The equation of state of the Hubbard model on a branched chain with five sites per cell

Spin-½ electrons move on an infinite one-dimensional lattice with sites A, B, C, D and E in each cell. Each cell's bonds, with the far end's cell offset in brackets, are of four types:
  α: A–B, A–D
  β: A–E
  γ: C–E
  δ: C–C(1)
Coordination numbers are 3 for A and C, 1 for B and D, and 2 for E.

  H = −Σ_bonds t T_ij + Σ_sites U d_i,

with T_ij = Σ_σ (c†_iσ c_jσ + h.c.), n_i = n_i↑ + n_i↓ and d_i = n_i↑ n_i↓. Here t = 1 and U = 12. Let e(n) be the ground-state energy per site at n electrons per site. What do bounds on it prove about the chemical potential, the charge gap at n = 1 and phase separation?

Bounds are rounded outwards (lower ones down, upper ones up). Percentages come from the printed numbers.

Lower bounds come from Anderson's argument. In a symmetry-averaged state equivalent terms have equal means, so one cell of H − μ Σ n_i has the same mean as any cluster operator h with the same total coefficient for each type of term. That mean is at least the lowest level of h over all particle numbers, or the sum of these if several clusters share h. The equivalent sites are B ~ D. The coefficients are optimized on the sites A0 B0 C0 E0 (I) and C0 C1 E1 C2 (II), and then on C0 E0 A1 B1 C1 D1 E1 C2, there with T_ij and S_i·S_j allowed on further pairs (S_i the spin at i), in 10 s a point. Sites are named by position, so B1 is site B of cell 1. Upper bounds are from matrix-product states of bond dimension up to 56. The gap between the two is given relative to the energy that the upper bound gains over uncorrelated sites, filled at random so as to minimize just the on-site terms.

At n = 1, with sites numbered from 1 as listed, the coefficients on four sites, at μ = 6, round to
  h on I = −2 T_12 − T_14 − 0.31 T_34 + 12 d_1 + 24 d_2 − 0.13 d_3 + 8.55 d_4 − 6 n_1 − 12 n_2 + 0.06 n_3 − 4.28 n_4.
  h on II = −0.69 T_23 − (T_12 + T_24)/2 + 0.6(d_1 + d_4)/2 + 11.53 d_2 + 3.45 d_3 − 0.3(n_1 + n_4)/2 − 5.76 n_2 − 1.72 n_3.
With 0, 1, 2, … electrons the lowest levels are about 0.00, −12.62, −19.27, −23.280, −23.284, −23.290, −19.29, −12.64, −0.02 on I; 0.00, −5.96, −7.83, −8.08, −8.207, −8.08, −7.83, −5.95, 0.02 on II. The proved minima give e ≥ [−23.2902 − 8.2067 + 6 × 5]/5 ≥ −0.2994. A separate certificate, not shown, has less rounded coefficients, and its own minima over all particle numbers give −0.2983.

The table's other lower bounds, including all those on 8 sites, come from separate certificates that are not shown. Unless stated otherwise, what follows uses the better lower bound in each row. Each certificate holds at every density, as a line of slope μ below e(n).
n | lower bound, 4 sites | lower bound, 8 sites | upper bound | uncorrelated sites | gap | the better bound's line
1/5 | −0.4493 | −0.4287 | −0.4031 | 0 | 6.4% | −0.0635 − 1.826n
2/5 | −0.7363 | −0.6547 | −0.6288 | 0 | 4.1% | −0.4203 − 0.586n
3/5 | −0.7943 | −0.6993 | −0.6695 | 0 | 4.5% | −0.8979 + 0.331n
4/5 | −0.6526 | −0.5584 | −0.5266 | 0 | 6.0% | −1.5664 + 1.26n
1 | −0.2983 | −0.2198 | −0.2110 | 0 | 4.2% | −6.2188 + 5.999n
6/5 | 1.7474 | 1.8416 | 1.8760 | 2.4000 | 6.6% | −11.0464 + 10.74n
Exactly, e(0) = 0 and e(2) = 12.

Since e is convex, its slopes on either side of n lie between those of any chords to a lower and a higher density. The best chords give:
  n = 1/5: μ ≥ (−0.4287 − 0)/0.2 ≥ −2.15 and μ ≤ (−0.6288 + 0.4287)/0.2 ≤ −1.00
  n = 2/5: μ ≥ (−0.6547 + 0.4031)/0.2 ≥ −1.26 and μ ≤ (−0.6695 + 0.6547)/0.2 ≤ −0.07
  n = 3/5: μ ≥ (−0.6993 + 0.6288)/0.2 ≥ −0.36 and μ ≤ (−0.5266 + 0.6993)/0.2 ≤ 0.87
  n = 4/5: μ ≥ (−0.5584 + 0.6695)/0.2 ≥ 0.55 and μ ≤ (−0.2110 + 0.5584)/0.2 ≤ 1.74
  n = 1: μ ≥ (−0.2198 + 0.5266)/0.2 ≥ 1.53 and μ ≤ (1.8760 + 0.2198)/0.2 ≤ 10.48
  n = 6/5: μ ≥ (1.8416 + 0.2110)/0.2 ≥ 10.26 and μ ≤ (12 − 1.8416)/0.8 ≤ 12.70
The charge gap at n = 1, the jump of the slope, is at most 10.48 − 1.53 = 8.95. Chords cannot show that it is positive.

If two densities coexist, e is linear between them. That rules out these pairs, and any that enclose them:
  0 and 2/5: mixed with weights 1/2 and 1/2, they have energy at least −0.3274, but e(1/5) ≤ −0.4031;
  1/5 and 3/5: mixed with weights 1/2 and 1/2, they have energy at least −0.5640, but e(2/5) ≤ −0.6288;
  2/5 and 4/5: mixed with weights 1/2 and 1/2, they have energy at least −0.6066, but e(3/5) ≤ −0.6695;
  3/5 and 1: mixed with weights 1/2 and 1/2, they have energy at least −0.4596, but e(4/5) ≤ −0.5266;
  4/5 and 6/5: mixed with weights 1/2 and 1/2, they have energy at least 0.6416, but e(1) ≤ −0.2110;
  1 and 2: mixed with weights 4/5 and 1/5, they have energy at least 2.2241, but e(6/5) ≤ 1.8760.

At a given μ the density minimizes e − μn. A line a + sn and a trial value Φ of e − μn then require a + (s − μ)n ≤ Φ.
  At μ = 0.5 the state with n = 3/5 reaches −0.9695, so n ≥ (−0.9695 + 0.4203)/(−0.586 − 0.5) ≥ 0.50 and n ≤ (−0.9695 + 1.5664)/(1.26 − 0.5) ≤ 0.79.
  At μ = 3 the state with n = 1 reaches −3.2110, so n ≥ (−3.2110 + 1.5664)/(1.26 − 3) ≥ 0.94 and n ≤ (−3.2110 + 6.2188)/(5.999 − 3) ≤ 1.01.
  At μ = 5.5 the state with n = 1 reaches −5.7110, so n ≥ (−5.7110 + 1.5664)/(1.26 − 5.5) ≥ 0.97 and n ≤ (−5.7110 + 6.2188)/(5.999 − 5.5) ≤ 1.02.
  At μ = 8 the state with n = 1 reaches −8.2110, so n ≥ (−8.2110 + 6.2188)/(5.999 − 8) ≥ 0.99 and n ≤ (−8.2110 + 11.0464)/(10.74 − 8) ≤ 1.04.